Twelve strictly correlated electrons in a power-law cloud with a Gaussian core

In continuous three-dimensional space, twelve electrons have a density ρ that is the sum of a part ∝ exp(−r²), holding 2, and a part ∝ (1 + r²/100)⁻⁴, holding 10. Pairs at distance d repel with w = 1/d. V is the least mean repulsion of any plan, a joint distribution of the 12 positions with density ρ.

Bounds on V are rounded outwards (lower ones down, upper ones up), and percentages come from the printed numbers unless stated otherwise.

A first bound uses only ∫r²ρ = 2·1.5 + 10·100 = 1003. As Σ_{i<j} d² = 12Σ|r_i|² − |Σr_i|², the mean d² of the 66 pairs is at most (2/11)·1003 ≈ 182.4, and since w is falling and convex in d², V is at least 66 times w at that d²: V ≥ 4.88.

Upper bounds. The mean number N(r) within r is 1, 2, … at r = 1.06, 1.80, 3.36, 4.50, 5.46, 6.40, 7.38, 8.48, 9.81, 11.6, 14.7. Cut ρ into 2400 thin shells of equal weight, deal them into 200 equally likely configurations, optimize each one's angles and rotate it at random. Placing electrons at N(r) = t, 1 + t, 2 + t, … for 0 < t < 1 gives V ≤ 7.7128, the zigzag t, 2 − t, 2 + t, 4 − t, 4 + t, … gives 7.6653, and annealing the deal gives 7.6590 (11 s).

Lower bounds. Suppose w ≥ g = u(r) + u(r′) + Σ_{l≤L} K_l(r, r′) P_l(cos θ) at all radii and mutual angles θ, where each kernel K_l is positive semidefinite. Summed over all pairs and self-pairs, its term is a sum of squared multipole moments, which average at least those of ρ (zero for l > 0). So V ≥ 11∫ρu + ½∬ρρK₀ − ½Σ∫ρK_l(r, r). A semidefinite program finds g in 20 radial splines, and interval arithmetic checks it everywhere, lowering it slightly where needed. Gaps to the best plan are relative to its repulsion:
L | unknowns | V ≥ | gap | time | g at r = r′ = 6.4
0 | 210 | 6.2252 | 19% | 6 s | 0.0781
1 | 420 | 7.4837 | 2.3% | 12 s | 0.1097 + 0.0442 cos θ
2 | 630 | 7.6243 | 0.45% | 14 s | 0.1188 + 0.0573 cos θ + 0.0167 P₂
3 | 840 | 7.6476 | 0.15% | 17 s | 0.1237 + 0.0665 cos θ + 0.0268 P₂ + 0.0065 P₃
4 | 1050 | 7.6478 | 0.15% | 24 s | 0.1237 + 0.0663 cos θ + 0.0267 P₂ + 0.0064 P₃ + 0.0001 P₄

So 7.6478 ≤ V ≤ 7.6590. What follows is uncertified. In the best plan, multipole fluctuations account for 5% of the unrounded gap (l = 0), 4% (l = 1), 10% (l = 2) and 9% (l = 3). The rest is any other l, w − g on the plan's pairs, and discretization.

The bound's derivative approximates the Kantorovich potential v = δV/δρ; a trap −v would balance the repulsion. The last three columns are averages over the best plan, for an electron at r and for the count within r:
r | N(r) | ρ | v − v(23) | r² × outward force | distance to nearest neighbour | count's variance
0.54 | 0.20 | 0.28 | 2.10 | 0.07 | 2.1 | 0.16
0.83 | 0.60 | 0.19 | 2.02 | 0.21 | 2.0 | 0.24
1.6 | 1.80 | 0.035 | 1.77 | 0.83 | 2.2 | 0.27
3.4 | 3.03 | 0.0052 | 1.29 | 2.42 | 3.4 | 0.17
4.7 | 4.20 | 0.0036 | 1.06 | 3.46 | 4.7 | 0.59
5.8 | 5.36 | 0.0025 | 0.902 | 4.38 | 5.4 | 0.63
7 | 6.62 | 0.0016 | 0.760 | 5.31 | 6.0 | 1.33
8.2 | 7.76 | 0.0010 | 0.640 | 6.16 | 7.3 | 0.57
9.8 | 8.99 | 0.00055 | 0.509 | 7.11 | 8.2 | 0.65
12 | 10.16 | 0.00023 | 0.367 | 8.11 | 9.4 | 0.45
17 | 11.38 | 3.5×10⁻⁵ | 0.151 | 9.47 | 14 | 0.24
23 | 11.81 | 5.2×10⁻⁶ | 0 | 10.22 | 19 | 0.16

How closely the rounded series for g follow w at r = r′ = 6.4 (rounded and not yet lowered, they can slightly exceed it):
θ | w | L = 1 | L = 2 | L = 4
15° | 0.5985 | 0.1524 | 0.1892 | 0.2170
30° | 0.3019 | 0.1480 | 0.1789 | 0.1999
45° | 0.2042 | 0.1410 | 0.1635 | 0.1761
60° | 0.1562 | 0.1318 | 0.1454 | 0.1507
75° | 0.1283 | 0.1211 | 0.1270 | 0.1280
90° | 0.1105 | 0.1097 | 0.1105 | 0.1104
105° | 0.0985 | 0.0983 | 0.0973 | 0.0981
120° | 0.0902 | 0.0876 | 0.0881 | 0.0900
150° | 0.0809 | 0.0714 | 0.0796 | 0.0809
180° | 0.0781 | 0.0655 | 0.0782 | 0.0778

Each program's dual is a relaxed pair distribution. In any plan 12 + 2⟨Σ_{i<j} P_l(cos θ)⟩ is a mean square, but these distributions need to keep it nonnegative only for l ≤ L:
l | L = 1 | L = 2 | L = 4 | plan
1 | 0.2 | 0.3 | 0.4 | 0.3
2 | −47 | 1.5 | 0.8 | 1.1
3 | 25 | −30 | 6 | 5
4 | 50 | 54 | 22 | 20
5 | −2.7 | −5 | 21 | 15
6 | −12 | 30 | 11 | 10

Some of the plan's configurations, as radii and angles from the outermost, with their repulsion before rounding:
13 at 0°, 13 at 111°, 13 at 111°, 7.9 at 91°, 7.9 at 71°, 7.9 at 154°, 7.2 at 72°, 3.5 at 29°, 3.4 at 85°, 3.4 at 136°, 1.7 at 108°, 0.42 at 71°: repulsion 7.74
19 at 0°, 13 at 116°, 10 at 108°, 9.4 at 103°, 8.3 at 119°, 5.9 at 36°, 5.8 at 63°, 5.4 at 61°, 4.4 at 155°, 2.1 at 98°, 1.7 at 97°, 0.63 at 72°: repulsion 7.66
20 at 0°, 13 at 119°, 10 at 114°, 8.8 at 102°, 8.5 at 110°, 6.2 at 65°, 5.8 at 29°, 5.3 at 65°, 4.4 at 162°, 2.3 at 95°, 1.4 at 95°, 0.77 at 78°: repulsion 7.66
15 at 0°, 14 at 105°, 12 at 95°, 12 at 149°, 7.0 at 111°, 6.8 at 70°, 5.1 at 51°, 4.5 at 41°, 4.2 at 128°, 3.3 at 127°, 1.0 at 107°, 0.89 at 62°: repulsion 7.63
15 at 0°, 14 at 104°, 12 at 97°, 11 at 148°, 6.9 at 113°, 6.8 at 69°, 5.1 at 50°, 4.7 at 44°, 4.0 at 127°, 3.3 at 127°, 1.0 at 108°, 0.93 at 60°: repulsion 7.62